A waveguide of width 3 with one bulge

x | 0 | 6 | 12 | 14 | 17 | 23 | 24
ceiling | 3 | 0 | −1 | −1 | 0 | 2 | 0
floor | 0 | −2 | −4 | −3 | −5 | −4 | −3

Two hard walls run straight between these heights, and level beyond them. Bound the eigenvalues λₙ of −∇² below the continuum.

Bounds are rounded outwards (lower ones down, upper ones up), and all levels with the potential V are rounded down. Gaps and percentages come from the printed numbers.

The continuum's edge is π²/9 = 1.096623. A cross-section of width w costs at least V = π²/w², so the lowest level of −f″ + Vf is a lower bound. Trial states f(x) times the local transverse ground state instead see W = V + (π²(a² + ab + b²)/3 + (a − b)²/4)/w², where a and b are the floor's and ceiling's slopes. So every level of −f″ + Wf is an upper bound (Born–Huang).

x | w | a, b | Ww²
0 to 6 | 3 to 2 | −1/3, −1/2 | 127π²/108 + 1/144 = 11.61
6 to 12 | 2 to 3 | −1/3, −1/6 | 115π²/108 + 1/144 = 10.52
12 to 14 | 3 to 2 | 1/2, 0 | 13π²/12 + 1/16 = 10.75
14 to 17 | 2 to 5 | −2/3, 1/3 | 10π²/9 + 1/4 = 11.22
17 to 23 | 5 to 6 | 1/6, 1/3 | 115π²/108 + 1/144 = 10.52
23 to 24 | 6 to 3 | 1, −2 | 2π² + 9/4 = 21.99

At the energy edge − κ², the solution that decays on the left starts with f′/f = κ. By Sturm, a level lies lower exactly if f has a node or ends with f′/f < −κ. In unit steps, integrate with each step's least V at κ = 0.84, and with its largest W at κ = 0.76. The integration carries unrounded values.

to x | w there | least V | f′/f | largest W | f′/f
1 | 17/6 | 1.097 | 0.840 | 1.447 | 0.931
2 | 8/3 | 1.229 | 0.903 | 1.633 | 1.040
3 | 5/2 | 1.388 | 0.985 | 1.858 | 1.145
4 | 7/3 | 1.579 | 1.078 | 2.133 | 1.260
5 | 13/6 | 1.813 | 1.181 | 2.474 | 1.389
6 | 2 | 2.102 | 1.298 | 2.903 | 1.537
7 | 13/6 | 2.102 | 1.307 | 2.629 | 1.457
8 | 7/3 | 1.813 | 1.203 | 2.240 | 1.322
9 | 5/2 | 1.579 | 1.102 | 1.932 | 1.200
10 | 8/3 | 1.388 | 1.012 | 1.683 | 1.092
11 | 17/6 | 1.229 | 0.930 | 1.479 | 0.995
12 | 3 | 1.097 | 0.856 | 1.310 | 0.906
13 | 5/2 | 1.097 | 0.843 | 1.721 | 1.073
14 | 2 | 1.579 | 1.059 | 2.689 | 1.449
15 | 3 | 1.097 | 0.877 | 2.804 | 1.509
16 | 4 | 0.617 | 0.599 | 1.246 | 0.943
17 | 5 | 0.395 | 0.377 | 0.701 | 0.590
18 | 31/6 | 0.370 | 0.258 | 0.421 | 0.303
19 | 16/3 | 0.347 | 0.169 | 0.394 | 0.131
20 | 11/2 | 0.326 | 0.088 | 0.370 | −0.023
21 | 17/3 | 0.307 | 0.001 | 0.348 | −0.210
22 | 35/6 | 0.290 | −0.103 | 0.327 | −0.535
23 | 6 | 0.274 | −0.252 | 0.309 | −1.792
24 | 3 | 0.274 | −0.506 | 2.443 | node

The first ends above −0.84 with no node, so no level is below 0.3910. The second has a node, so λ₁ ≤ 0.5191. These and finer steps give these levels, where with V only the first is a bound:

step | levels with V | with W
1 | 0.4048, 0.6577, 1.0085 | 0.5109, 0.9225
1/4 | 0.4221, 0.7014, 1.0747 | 0.4793, 0.8280
1/32 | 0.4282, 0.7172, 1.09210 | 0.4717, 0.8060

Cutting off a lead 1.5 widths down with a Robin wall of coefficient κ leaves a tail that costs at least its threshold minus κ². So λₙ is at least the smaller of that and the cut region's n-th level, which finite elements bound by Lehmann–Goerisch. The same functions, with tails that decay at the rate κ, give upper bounds. Binding is the edge minus the upper bound.

n | κ | lower | upper | binding/edge | gap/binding
1 | 0.7993 | 0.457599 | 0.457601 | 58.3% | 0.00031%
2 | 0.5784 | 0.761961 | 0.761964 | 30.5% | 0.00090%

Neumann cuts at x = 0 and 24 leave level 3 at or above 1.148, so exactly two levels lie below the edge. Of the binding energies of the first two, in steps of 1/32, V gives 105% and 113%, and W gives 98% and 87%. The stepped V also has one spurious level.